Frustrated array of π junctions on the triangular lattice: moment bootstrap

On the infinite triangular lattice, each site has a phase θ and an integer charge n = −i∂/∂θ. A site has 6 neighbours. With θ_ij = θ_i − θ_j,
H = ½ Σ n_i² + ¼ Σ_⟨ij⟩ cos θ_ij.
Bound the ground-state energy per site, e.

Bounds and proved ranges are rounded outwards (lower ends down, upper ends up). Gaps come from the rounded bounds.

A first lower bound is an uncertainty relation. Let C + iS = −¼ Σ_j exp i(θ − θ_j) around a site, so that C² + S² ≤ 9/4. For A = n − i(1/2)S, A†A ≥ 0 reads n² ≥ ½C − ¼S². A site's energy is at least ½n² − ½C ≥ (1/8)C² − ¼C − 9/32, so e ≥ −13/32.

Trial states give the upper bounds −0.0243 from a mean-field product with |⟨exp iθ⟩| = 0.57; −0.0341 from a product of clusters of 3 sites.

The bootstrap works with the moments of a large periodic lattice's ground state, which stays a ground state when averaged over the space group, complex conjugation, the global phase and (θ, n) → (−θ, −n). Let 1 be a neighbour of site 0, with a prime for another such neighbour, and average over the choices. Products are Weyl-ordered. Then
e = ½⟨n²⟩ + ¾⟨cos(θ₀ − θ₁)⟩.
Minimizing this under constraints that the ground state obeys gives a lower bound. For any operators O, the matrix ⟨O†O′⟩ is positive (positivity), and ⟨[H, O]⟩ = 0 (stationarity). As no O can lower the energy, the matrix G(O, O′) = ½⟨O†[H, O′] + O′†[H, O]⟩ is positive too (stability). For example,
⟨[H, n₀ exp i(θ₀ − θ₁)]⟩ = 1/8 + (5/8)⟨cos(θ₁ − θ₁′)⟩ − ⟨n₀n₁ cos(θ₀ − θ₁)⟩ + ⟨n₀² cos(θ₀ − θ₁)⟩ − (1/8)⟨cos(2θ₀ − 2θ₁)⟩ − (5/8)⟨cos(2θ₀ − θ₁ − θ₁′)⟩ = 0
G(n, n) = −¾⟨cos(θ₀ − θ₁)⟩
G(exp(iθ), exp(iθ)) = 1/2
G(n exp(iθ), n exp(iθ)) = 1/8 + (3/2)⟨n²⟩ − ¾⟨cos(θ₀ − θ₁)⟩
G(exp(iθ), n exp(iθ)) = 1/4 + ⟨n²⟩

The first rung is positivity for the operators 1, n₀, and n_j and exp ±iθ_0j for the 6 neighbours j of site 0. Later rungs add stationarity and stability, which grow with the moments in use, and these groups of operators (not counting any that the first rung has):
phases (19 operators): exp iθ within two steps
far (60 operators): n and exp iθ_ij on bonds with an end within one step
two-step (54 operators): exp iθ_ik for two-step paths ijk that contain site 0
doubles (12 operators): exp 2iθ_ij on bonds at site 0
kicks (38 operators): exp iθ_i times 1, n_i, n_j or exp iθ_ij on the same bonds
currents (24 operators): n_i exp ±iθ_ij there
Each dual certificate is checked in interval arithmetic. Its residual is controlled by a priori bounds from ⟨n²⟩ ≤ 1.6, which holds because e is at most the energy of n = 0.

Each row keeps the earlier constraints. Where there was a choice, the first column shows the gap that each candidate would leave, and the best was taken. Gaps to −0.0341 are relative to the best trial state's gain over the state n = 0, which is 0.0341.
gap if added | added | moments | largest matrix | e ≥ | gap | seconds (other candidates excluded)
– | first rung | 11 | 20 | −0.1708 | 401% | 0.009
phases 401%, far 387%, two-step 267%, doubles 401%, kicks 230%, currents 232%, stationarity 401%, stability 401% | kicks | 33 | 38 | −0.1127 | 230% | 0.02
phases 221%, far 230%, two-step 225%, doubles 230%, currents 230%, stationarity 227%, stability 230% | phases | 46 | 50 | −0.1094 | 221% | 0.03
far 221%, two-step 219%, doubles 221%, currents 221%, stationarity 218%, stability 213% | stability | 198 | 50 | −0.1067 | 213% | 0.2
far 212%, two-step 202%, doubles 213%, currents 196%, stationarity 204% | currents | 198 | 50 | −0.1008 | 196% | 0.2
far 187%, two-step 170%, doubles 195%, stationarity 190% | two-step | 313 | 98 | −0.0921 | 170% | 0.7
far 166%, doubles 170%, stationarity 164% | stationarity | 313 | 98 | −0.0900 | 164% | 1
far 160%, doubles 163% | far | 377 | 146 | −0.0885 | 160% | 2
– | doubles | 460 | 158 | −0.0885 | 160% | 1
The last rung has 47 stationarity equations. Its gap is 191% without currents, 177% without two-step, 166% without stability, 166% without stationarity, 163% without far and still 160% without any one of doubles, kicks or phases.

Some optimal moments of the first and last rungs follow. They are uncertified, and quantities at an optimum use their unrounded values. Extremizing a moment on the last rung, with the energy held below the best trial state's, proves a range for it. A dash marks a first-rung moment that isn't in e.
moment | first rung | last rung | proved range
⟨n²⟩ | 0.14 | 0.16 | 0.05 to 0.38
⟨cos(θ₀ − θ₁)⟩ | −0.32 | −0.23 | −0.30 to −0.09
⟨n₀n₁⟩ | – | −0.02 | −0.10 to 0.09
⟨cos(2θ₀ − 2θ₁)⟩ | – | −0.01 | −0.12 to 0.14
At the last optimum, G(exp(iθ), n exp(iθ))² ≤ G(exp(iθ), exp(iθ)) G(n exp(iθ), n exp(iθ)) reads 0.415² ≤ 0.500 × 0.542. In all, −0.0885 ≤ e ≤ −0.0341. Fitted to the last rung's moments, the operator A ≈ n₀ + 0.23i Σ_j sin θ_0j + 0.0095i Σ_j sin 2θ_0j has ⟨A†A⟩ = 0.0047 before rounding, against 0.16 for its first term alone, so its square is a nearly tight constraint.

With kicks, phases, stability, currents and two-step added, at other Josephson couplings:
factor | e ≥ | trial state's e | ⟨n²⟩
1/4 | −0.0057 | −0.0022 | 0.003 to 0.036
1/2 | −0.024 | −0.008 | 0.009 to 0.15
2 | −0.298 | −0.215 | 0.12 to 0.62
4 | −0.807 | −0.709 | 0.34 to 0.86